Foreseeing from small pieces where a 2-RDM bound needs help: 8 electrons in 8 orbitals of the molecule [SiH2]=CC=S

The molecule C₂H₄SSi (SMILES [SiH2]=CC=S, with its heavy atoms numbered from the left). Bond lengths in Å: Si–C2 1.79; C2–C3 1.39; C3–S 1.66; Si–H6 1.45. We keep 8 electrons in 8 localized RHF/6-31G orbitals, and freeze the other 38. Filled in the mean field: 1 = σ(Si–C2), 2 = σ(Si–H6), 3 = π(Si–C2–C3), 4 = π(C3–S). Empty: 5 = π*(Si–C2), 6 = π*(C2–C3–S), 7 = σ*(Si–H6), 8 = σ*(Si–C2).

H = Σ h_pq E_pq + ½ Σ (pq|rs)(E_pq E_rs − δ_qr E_ps), where E_pq = a_p†a_q + b_p†b_q, and a and b annihilate up and down electrons. Our bounds are for this finite model, defined by these rounded integrals, with h_pq = h_qp, (pq|rs) = (qp|rs) = (rs|pq) and all others zero. Repulsion integrals under 15 were replaced by their mean field. All energies are in millihartree.
h11 = −3001, h22 = −2500, h33 = −2403, h44 = −1921, h55 = −2134, h66 = −1908, h77 = −1857, h88 = −2142, h12 = −64, h17 = −46, h18 = 123, h27 = −80, h28 = −109, h34 = −26, h35 = 106, h36 = −136, h45 = 46, h46 = 134, h56 = 57, h78 = −118
(11|11) = 597, (11|22) = 268, (11|33) = 403, (11|44) = 206, (11|55) = 358, (11|66) = 290, (11|77) = 291, (11|88) = 500, (22|22) = 570, (22|33) = 217, (22|44) = 170, (22|55) = 296, (22|66) = 168, (22|77) = 514, (22|88) = 285, (33|33) = 385, (33|44) = 223, (33|55) = 312, (33|66) = 328, (33|77) = 229, (33|88) = 366, (44|44) = 386, (44|55) = 188, (44|66) = 337, (44|77) = 168, (44|88) = 196, (55|55) = 337, (55|66) = 233, (55|77) = 297, (55|88) = 347, (66|66) = 456, (66|77) = 174, (66|88) = 271, (77|77) = 503, (77|88) = 297, (88|88) = 461
(13|13) = 42, (15|15) = 16, (17|17) = 15, (18|18) = 113, (25|25) = 23, (27|27) = 128, (28|28) = 17, (34|34) = 16, (35|35) = 79, (36|36) = 64, (38|38) = 17, (46|46) = 81, (56|56) = 22, (57|57) = 19, (58|58) = 25, (78|78) = 18
(11|17) = −20, (11|18) = −82, (11|27) = 49, (11|28) = 34, (11|34) = −18, (11|35) = −48, (11|36) = 76, (11|45) = −16, (11|46) = −41, (11|56) = −51, (11|78) = 17, (22|17) = 33, (22|18) = 46, (22|27) = −78, (22|34) = −16, (22|35) = 55, (22|36) = 15, (22|45) = −25, (33|18) = −67, (33|27) = 30, (33|28) = 21, (33|35) = −74, (33|36) = 40, (33|46) = −57, (33|56) = −44, (44|34) = 22, (44|35) = −23, (44|36) = −43, (44|45) = 37, (44|46) = 37, (44|56) = 23, (55|27) = 41, (55|34) = −16, (55|36) = 43, (55|45) = −23, (55|46) = −23, (55|56) = −27, (66|18) = −56, (66|28) = 17, (66|34) = 45, (66|35) = −73, (66|36) = −55, (66|45) = 15, (66|46) = −70, (66|78) = 15, (77|17) = 25, (77|18) = 41, (77|27) = −84, (77|34) = −17, (77|35) = 47, (77|36) = 20, (77|45) = −25, (88|18) = −71, (88|27) = 44, (88|28) = 23, (88|34) = −16, (88|35) = −37, (88|36) = 65, (88|45) = −17, (88|46) = −35, (88|56) = −47
(13|16) = 20, (13|58) = 28, (15|38) = 15, (18|35) = 70, (18|36) = −27, (18|46) = 16, (18|56) = 31, (25|57) = 19, (34|36) = −25, (34|46) = −20, (35|36) = −18, (35|45) = −15, (35|46) = 21, (35|56) = 28, (36|46) = 18, (36|56) = −30, (45|46) = 18

We want to raise a lower bound on the energy E of the lowest singlet. In a large molecule, trying every condition would be too slow. Can small pieces of it, as in the method of increments, tell us which to add? The variational 2-RDM (two-electron reduced density matrix) lower bound, or bootstrap, is a semidefinite program. Its unknowns are the one- and two-body moments (expectation values), and it minimizes ⟨H⟩ under conditions that the true state meets. The moments that it finds, the minimizer, need not be those of any state. They can be taken real, and averaged over spin rotations and the changes of orbitals' signs that leave H unchanged. We start with the sum rules ⟨N⟩ = 8, ⟨E_pq N⟩ = 8⟨E_pq⟩ and ⟨S²⟩ = 0, and with ⟨O†O⟩ ≥ 0 for every O that removes two electrons (the P condition), adds two (Q) or moves one (G). At each step we try several further conditions, and keep the cheapest that gains at least three quarters as much as the best.

For orbital 1, say, α1 = a1†a1, β1 = b1†b1, α1′ = 1 − α1, n1 = E11, m1 = 2 − n1, S1 is its spin, and z1, s1 and d1 project on zero, single and double occupation. A configuration lists the number of electrons in each orbital. The upper bound comes from a trial state, here the lowest singlet eigenvector, at −11958.914. Its main configurations, with their weights rounded down, are 22220000 79.7%, 22211000 3.0%, 22022000 2.9%, 22200200 2.0%, 22112000 1.9%, 22121000 1.8%. Numbers are computed in floating point unless they are called proved. Proved bounds are rounded outwards. Unproved energies and gains can be off by 1 in their last digit, as we round them so that they add up. Working uses the printed numbers, an expectation value given without working uses the unrounded moments, and a 0 may be a small number rounded.

We group each empty orbital with the filled one with which it has the largest exchange integral (pq|pq), which gives {1,8}, {2,7}, {3,5} and {4,6}. A piece is a few of these groups, with the other orbitals frozen at their mean-field occupations. P, Q and G are exact for two electrons or two holes, so the error starts with pairs of groups. We compare them with the lowest singlet of each such piece that has two to four empty orbitals.
piece | filled orbitals | largest integral that excites both | gap
{1,2,7,8} | σ(Si–C2) and σ(Si–H6) | none | 0.210
{1,3,5,8} | σ(Si–C2) and π(Si–C2–C3) | (18|35) = 70 | 0.836
{1,4,6,8} | σ(Si–C2) and π(C3–S) | (18|46) = 16 | 0.184
{2,3,5,7} | σ(Si–H6) and π(Si–C2–C3) | none | 0.343
{2,4,6,7} | σ(Si–H6) and π(C3–S) | none | 0.004
{3,4,5,6} | π(Si–C2–C3) and π(C3–S) | (35|46) = 21 | 3.758
If these errors simply added, the whole bound's would be 5.335.

Step 1. P, Q and G give −11973.031, which leaves a gap of 14.117. We show a few of the moments, rounded, in units of 10⁻⁴. We mostly pick ones that differ a lot from the trial state's, or that a test below depends on.
moment | meaning | trial state | minimizer
d8 | σ*(Si–C2) doubly occupied | 51 | 91
n5 | electrons in π*(Si–C2) | 2049 | 2436
m1n8 | holes in σ(Si–C2) times electrons in σ*(Si–C2) | 310 | 476
m2m3 | holes in σ(Si–H6) times holes in π(Si–C2–C3) | 31 | 365
n5n8 | electrons in π*(Si–C2) times electrons in σ*(Si–C2) | 137 | 337
S5·S8 | spin correlation of π*(Si–C2) and σ*(Si–C2) | −40 | −87
E63² | a pair from π(Si–C2–C3) to π*(C2–C3–S) | −883 | −1766
Against the trial state, the minimizer changes the terms of H that move no electrons by +23.85. Among the others, it saves most on moving a pair from π(Si–C2–C3) to π*(C2–C3–S) (−5.65), then two electrons from σ(Si–C2) and π(Si–C2–C3) to π*(Si–C2) and σ*(Si–C2) (−4.99), then an electron from π*(Si–C2) to π*(C2–C3–S) (−2.87).
With K = n5 + n6 + n7 + n8 electrons excited, ⟨K(K − 1)⟩/⟨K⟩ would be 1 for double excitations alone. It is 0.93 in the trial state and 1.66 in the minimizer, whose excitations come in larger bunches.

To find the numbered tests, we scan thousands of simple inequalities at the minimizer, and pick a few that it breaks, favouring short ones with a large estimated gain.

(1) An odd number of electrons in σ(Si–C2), π*(Si–C2) and σ*(Si–C2) leaves a net spin. With Y = m1 + n5 − n8 − 1 and T = S1 + S5 + S8, Y + 2Tz is odd, so its square is at least 1, and averaging over rotations gives 3Y² + 4T² ≥ 3.
⟨Y²⟩ = ⟨1 − m1 − n5 + 3 n8 + 2 z1 + 2 d5 + 2 d8 + 2 m1n5 − 2 m1n8 − 2 n5n8⟩ = 10000 − 303 − 2436 + 3(303) + 2(92) + 2(715) + 2(91) + 2(292) − 2(476) − 2(337) = 8924
⟨T²⟩ = ⟨¾ s1 + ¾ s5 + ¾ s8 + 2 S1·S5 + 2 S1·S8 + 2 S5·S8⟩ = ¾(118) + ¾(1005) + ¾(121) + 2(51) + 2(−80) + 2(−87) = 701
⟨3Y² + 4T² − 3⟩ = 3(8924) + 4(701) − 30000 = −424, which is impossible. The trial state gives 115.

(2) The spin of σ*(Si–C2) can't pair fully with σ(Si–C2) and π*(Si–C2) at once. They have spin j ≤ 1, and its product with a spin ½ is at least −(j + 1)/2. So S8·(S1 + S5) ≥ −s8.
⟨s8 + S1·S8 + S5·S8⟩ = 121 + (−80) + (−87) = −46, which is impossible. The trial state gives 10.2.

Erdahl's T1 condition is ⟨O†O + OO†⟩ ≥ 0 for any sum O of products of three annihilators. The three-body terms cancel. T2 is like T1, but for products of a creator followed by two annihilators. Braces limit O to some orbitals. Doublet or quartet limits O to that spin. We can ask that a few orbitals have a positive reduced density matrix, with only the electron numbers and spins that the other orbitals can complete. Its higher moments are new unknowns, shared with any other condition on those orbitals.
A condition's cost is its number of Lagrange multipliers: one for an equation or inequality, and r(r + 1)/2 for each spin block with r rows, which makes 6304 for P, Q and G. Its gain is the rise in the bound when we add it and solve again. Its gain in its piece is defined in the same way, for the piece made of its own orbitals, with the conditions kept so far that lie there.
condition | cost | gain in its piece | gain
T1 on {1,2,7,8} | 220 | 0.208 | 0.580
T1 on {1,3,5,8} | 220 | 0.536 | 0.426
T1 on {1,4,6,8} | 220 | 0.088 | 0.358
quartet T2 on {2,4,6,7} | 300 | 0.000 | 0.252
density matrix of {2,3,5,7} | 945 | 0.343 | 1.160
density matrix of {3,4,5,6} | 945 | 3.758 | 4.675
We keep the density matrix of {3,4,5,6}, and the gap falls to 9.442.

Step 2.
moment | meaning | trial state | minimizer
m4 | holes in π(C3–S) | 1721 | 2081
n5 | electrons in π*(Si–C2) | 2049 | 2518
m2n7 | holes in σ(Si–H6) times electrons in σ*(Si–H6) | 378 | 486
S1·S5 | spin correlation of σ(Si–C2) and π*(Si–C2) | 23 | 56
E65 | an electron from π*(Si–C2) to π*(C2–C3–S) | 699 | 879
⟨K(K − 1)⟩/⟨K⟩ is 1.46, against 0.93 in the trial state.

The negative eigenvalues of the whole T1 matrix, over spin orbitals, add up to −4581 in those units, with most weight on products of the orbitals 348 (6%), 247 (5%), 156 (4%) and 168 (4%). Those of T2 add up to −23185, led by 6†38 (2%), 5†38 (2%), 6†48 (1%) and 8†56 (1%).

(3) The spin of π*(Si–C2) can couple to σ(Si–C2) only while that holds one electron, and S1·S5 is −¾ in a singlet and ¼ in a triplet. So S1·S5 ≤ ¼ s1.
⟨¼ s1 − S1·S5⟩ = ¼(100) − 56 = −31, which is impossible. The trial state gives 5.9.

(4) This tests the amplitude for moving a pair from σ(Si–H6) to π*(Si–C2) with the T1 operators u = a2b2a7, v = a1b1a7 and w = a5b5a7, writing (u,v) for ⟨u†v + vu†⟩.
(u,u) = ⟨α2β2α7 + α2′β2′α7′⟩ = ⟨½ n7 + z2 − ½ m2n7⟩ = ½(246) + 125 − ½(486) = 5
(v,v) = ⟨α1β1α7 + α1′β1′α7′⟩ = ⟨½ n7 + z1 − ½ m1n7⟩ = ½(246) + 92 − ½(238) = 96
(w,w) = ⟨α5β5α7 + α5′β5′α7′⟩ = ⟨1 − n5 − ½ n7 + d5 + ½ n5n7⟩ = 10000 − 2518 − ½(246) + 732 + ½(249) = 8215.5
(u,v) = ⟨a2†b2†b1a1⟩ = ⟨½ E21²⟩ = ½(97) = 48.5
(u,w) = ⟨a5†b5†b2a2⟩ = ⟨½ E52²⟩ = ½(−720) = −360
(v,w) = ⟨a5†b5†b1a1⟩ = ⟨½ E51²⟩ = ½(−200) = −100
For O = 20u − 7v + w, (O,O) = 400(5) + 49(96) + 8215.5 − 280(48.5) + 40(−360) − 14(−100) = −11660.5, which is impossible. The trial state gives 8564.

T2′ extends T2 by letting each of its two squares add its own single annihilators, on any of the same orbitals, to O.
condition | cost | gain in its piece | gain
T1 on {1,2,7,8} | 220 | 0.208 | 0.622
T1 on {2,3,5,7} | 220 | 0.341 | 0.370
T1 on {2,4,6,7} | 220 | 0.000 | 0.031
density matrix of {2,3,5,7} | 945 | 0.343 | 1.400
T1 on {1,2,4,6,7,8} | 2695 | 0.985 | 1.499
T2′ on {1,3,5,8} | 2928 | 0.818 | 1.839
T2′ on {1,4,6,8} | 2928 | 0.182 | 0.195
We keep the density matrix of {2,3,5,7}, and the gap falls to 8.042.

Step 3.
moment | meaning | trial state | minimizer
n5 | electrons in π*(Si–C2) | 2049 | 2430
z1 | σ(Si–C2) empty | 51 | 93
m2n8 | holes in σ(Si–H6) times electrons in σ*(Si–C2) | 12 | 271
S1·S5 | spin correlation of σ(Si–C2) and π*(Si–C2) | 23 | 61
E65 | an electron from π*(Si–C2) to π*(C2–C3–S) | 699 | 836
⟨K(K − 1)⟩/⟨K⟩ is 1.36, against 0.93 in the trial state.

(5) W = 3 S1·S8 − 5 S1·S5 vanishes unless σ(Si–C2) has an unpaired electron. If only orbital 8 has one too, W ≥ −9/4, and if only 5 has, W ≥ −5/4. If both have, W is −½ in the quartet and −3 or 4 in the doublets. So W ≥ −3 s1.
⟨3 s1 + 3 S1·S8 − 5 S1·S5⟩ = 3(100) + 3(−72) − 5(61) = −221, which is impossible. The trial state gives 29.5.

From here on, if no candidate gains much, we also try T2′ on one or two pieces of three groups, which we pick by an estimate on the whole molecule.
condition | cost | gain in its piece | gain
T1 on {1,2,7,8} | 220 | 0.208 | 0.466
T1 on {3,4,5,6} | 220 | 0.000 | 0.000
quartet T2 on {1,4,6,8} | 300 | 0.088 | 0.011
density matrix of {2,4,6,7} | 945 | 0.004 | 0.071
T1 on {1,2,4,6,7,8} | 2695 | 0.985 | 1.140
T2′ on {1,3,5,8} | 2928 | 0.818 | 1.687
T2′ on {2,3,5,7} | 2928 | 0.000 | 0.000
quartet T2 on {1,2,3,5,7,8} | 4095 | 1.529 | 2.244
We keep T2′ on {1,3,5,8}, and the gap falls to 6.355.

Step 4.
moment | meaning | trial state | minimizer
n5 | electrons in π*(Si–C2) | 2049 | 2351
m1m2 | holes in σ(Si–C2) times holes in σ(Si–H6) | 5 | 243
m2n8 | holes in σ(Si–H6) times electrons in σ*(Si–C2) | 12 | 252
E82m3 | an electron from σ(Si–H6) to σ*(Si–C2), times holes in π(Si–C2–C3) | 77 | 376
E51E83 | electrons from σ(Si–C2) to π*(Si–C2) and from π(Si–C2–C3) to σ*(Si–C2) | 137 | −131
Against the trial state, the minimizer changes the terms of H that move no electrons by +18.55. Among the others, it saves most on moving two electrons from σ(Si–C2) and π(Si–C2–C3) to π*(Si–C2) and σ*(Si–C2) (−2.83), then an electron from π*(Si–C2) to π*(C2–C3–S) (−2.67), then an electron from π(Si–C2–C3) to π(C3–S) (−2.44).
⟨K(K − 1)⟩/⟨K⟩ is 1.31, against 0.93 in the trial state.

The negative eigenvalues of T1 add up to −3214, led by 348 (7%), 247 (6%), 238 (5%) and 156 (5%). Those of T2 add up to −14706, led by 6†38 (2%), 6†48 (2%), 6†27 (2%) and 8†56 (2%).

(6) This tests the amplitude for moving an electron from σ*(Si–H6) to σ*(Si–C2) with the T1 operators u = a2b3a7, v = a2b3a8 and w = b3a7a8.
(u,u) = ⟨α2β3α7 + α2′β3′α7′⟩ = ⟨½ n7 + ¼ m2m3 − ¼ m2n7 − ¼ m3n7 − ⅓ S2·S3 + ⅓ S2·S7 − ⅓ S3·S7⟩ = 8
(v,v) = ⟨α2β3α8 + α2′β3′α8′⟩ = ⟨½ n8 + ¼ m2m3 − ¼ m2n8 − ¼ m3n8 − ⅓ S2·S3 + ⅓ S2·S8 − ⅓ S3·S8⟩ = 15
(w,w) = ⟨β3α7α8 + β3′α7′α8′⟩ = ⟨½ m3 − ¼ m3n7 − ¼ m3n8 + ¼ n7n8 − ⅓ S3·S7 − ⅓ S3·S8 + ⅓ S7·S8⟩ = 719
(u,v) = ⟨a8†a7 − a8†a7α2′ − a8†a7β3′⟩ = ⟨½ E87 − ⅙ E87m2 − ⅓ E87m3 − ⅙ E82E27 + ⅙ E83E37⟩ = 28
(u,w) = ⟨−a8†a2β3′ + a8†a2α7⟩ = ⟨−⅓ E82m3 + ⅙ E82n7 + ⅙ E83E32 − ⅙ E72E87⟩ = −95
(v,w) = ⟨a7†a2β3′ − a7†a2α8⟩ = ⟨⅓ E72m3 − ⅙ E72n8 − ⅙ E73E32 + ⅙ E82E78⟩ = −7
For O = 9u − 6v + w, (O,O) = 81(8) + 36(15) + 719 − 108(28) + 18(−95) − 12(−7) = −2743, which is impossible. The trial state gives 2589.

condition | cost | gain in its piece | gain
T1 on {2,3,5,7} | 220 | 0.000 | 0.000
density matrix of {1,2,7,8} | 945 | 0.210 | 1.543
density matrix of {1,4,6,8} | 945 | 0.184 | 0.048
T1 on {1,2,3,5,7,8} | 2695 | 0.913 | 0.978
T1 on {1,2,4,6,7,8} | 2695 | 0.985 | 0.818
T1 on {2,3,4,5,6,7} | 2695 | 0.013 | 0.091
T2′ on {2,4,6,7} | 2928 | 0.003 | 0.002
quartet T2 on {1,2,3,5,7,8} | 4095 | 0.889 | 1.036
We keep the density matrix of {1,2,7,8}, and the gap falls to 4.812.

Step 5.
moment | meaning | trial state | minimizer
m1m4 | holes in σ(Si–C2) times holes in π(C3–S) | 35 | 284
m1n6 | holes in σ(Si–C2) times electrons in π*(C2–C3–S) | 33 | 293
E65 | an electron from π*(Si–C2) to π*(C2–C3–S) | 699 | 792
E87n6 | an electron from σ*(Si–H6) to σ*(Si–C2), times electrons in π*(C2–C3–S) | 3 | −163
E51E83 | electrons from σ(Si–C2) to π*(Si–C2) and from π(Si–C2–C3) to σ*(Si–C2) | 137 | −85
⟨K(K − 1)⟩/⟨K⟩ is 1.22, against 0.93 in the trial state.

(7) This tests the amplitude for moving an electron from σ*(Si–H6) to σ*(Si–C2) with the T1 operators u = a1a6a8 and v = a1a6a7.
(u,u) = ⟨α1α6α8 + α1′α6′α8′⟩ = ⟨½ m1 − ¼ m1n6 − ¼ m1n8 + ¼ n6n8 + ⅓ S1·S6 + ⅓ S1·S8 + ⅓ S6·S8⟩ = ½(271) − ¼(293) − ¼(378) + ¼(269) + ⅓(−9) + ⅓(−77) + ⅓(−4) = 5
(v,v) = ⟨α1α6α7 + α1′α6′α7′⟩ = ⟨½ m1 − ¼ m1n6 − ¼ m1n7 + ¼ n6n7 + ⅓ S1·S6 + ⅓ S1·S7 + ⅓ S6·S7⟩ = ½(271) − ¼(293) − ¼(44) + ¼(122) + ⅓(−9) + ⅓(0) + ⅓(2) ≈ 79
(u,v) = ⟨−a8†a7α1′ + a8†a7α6⟩ = ⟨−⅙ E87m1 + ⅙ E87n6 − ⅙ E81E17 − ⅙ E67E86⟩ = −⅙(48) + ⅙(−163) − ⅙(38) − ⅙(79) ≈ −55
For O = 2u + v, (O,O) = 4(5) + 79 + 4(−55) = −121, which is impossible. The trial state gives 108.

condition | cost | gain in its piece | gain
T1 on {1,3,5,8} | 220 | 0.000 | 0.000
T1 on {2,3,5,7} | 220 | 0.000 | 0.000
density matrix of {1,4,6,8} | 945 | 0.184 | 0.115
T1 on {1,2,4,6,7,8} | 2695 | 0.332 | 0.202
T2′ on {2,4,6,7} | 2928 | 0.003 | 0.009
T2′ on {3,4,5,6} | 2928 | 0.000 | 0.000
quartet T2 on {1,2,3,5,7,8} | 4095 | 0.219 | 0.219
quartet T2 on {2,3,4,5,6,7} | 4095 | 0.003 | 0.256
T2′ on {1,2,3,5,7,8} | 30201 | 0.637 | 0.991
T2′ on {1,3,4,5,6,8} | 30201 | 1.907 | 2.869
The last addition has raised the gain of the density matrix of {1,4,6,8} from 0.048 to 0.115. We keep T2′ on {1,3,4,5,6,8}, and the gap falls to 1.943.

At three of the five steps, a condition with the largest gain in its piece also gained most in the whole. These five additions cost 35964. Leaving out each addition in turn would lose 0.107, 1.210, 0.000, 1.887 and 2.869. So T2′ on {1,3,5,8} could now be dropped. For comparison, P, Q and G would leave 3.770 with all of T1 at a cost of 15792, or 0.533 with all of T2′ at a cost of 164856.

For the conditions that we kept, the Lagrange multipliers write H as a constant plus terms with nonnegative expectation values (a sum-of-squares certificate, too long to print). Rounding them and the trial state, checking in exact arithmetic and rounding the result outwards proves −11960.858 ≤ E ≤ −11958.913.
Evaluating the certificate in the trial state shows where the remaining gap is, rounded so as to add up: 0.122 in P, 0.051 in Q, 0.683 in G, 0.054 in the density matrix of {3,4,5,6}, 0.223 in the density matrix of {2,3,5,7}, 0.257 in the density matrix of {1,2,7,8} and 0.553 in T2′ on {1,3,4,5,6,8}. The other condition has under 0.001.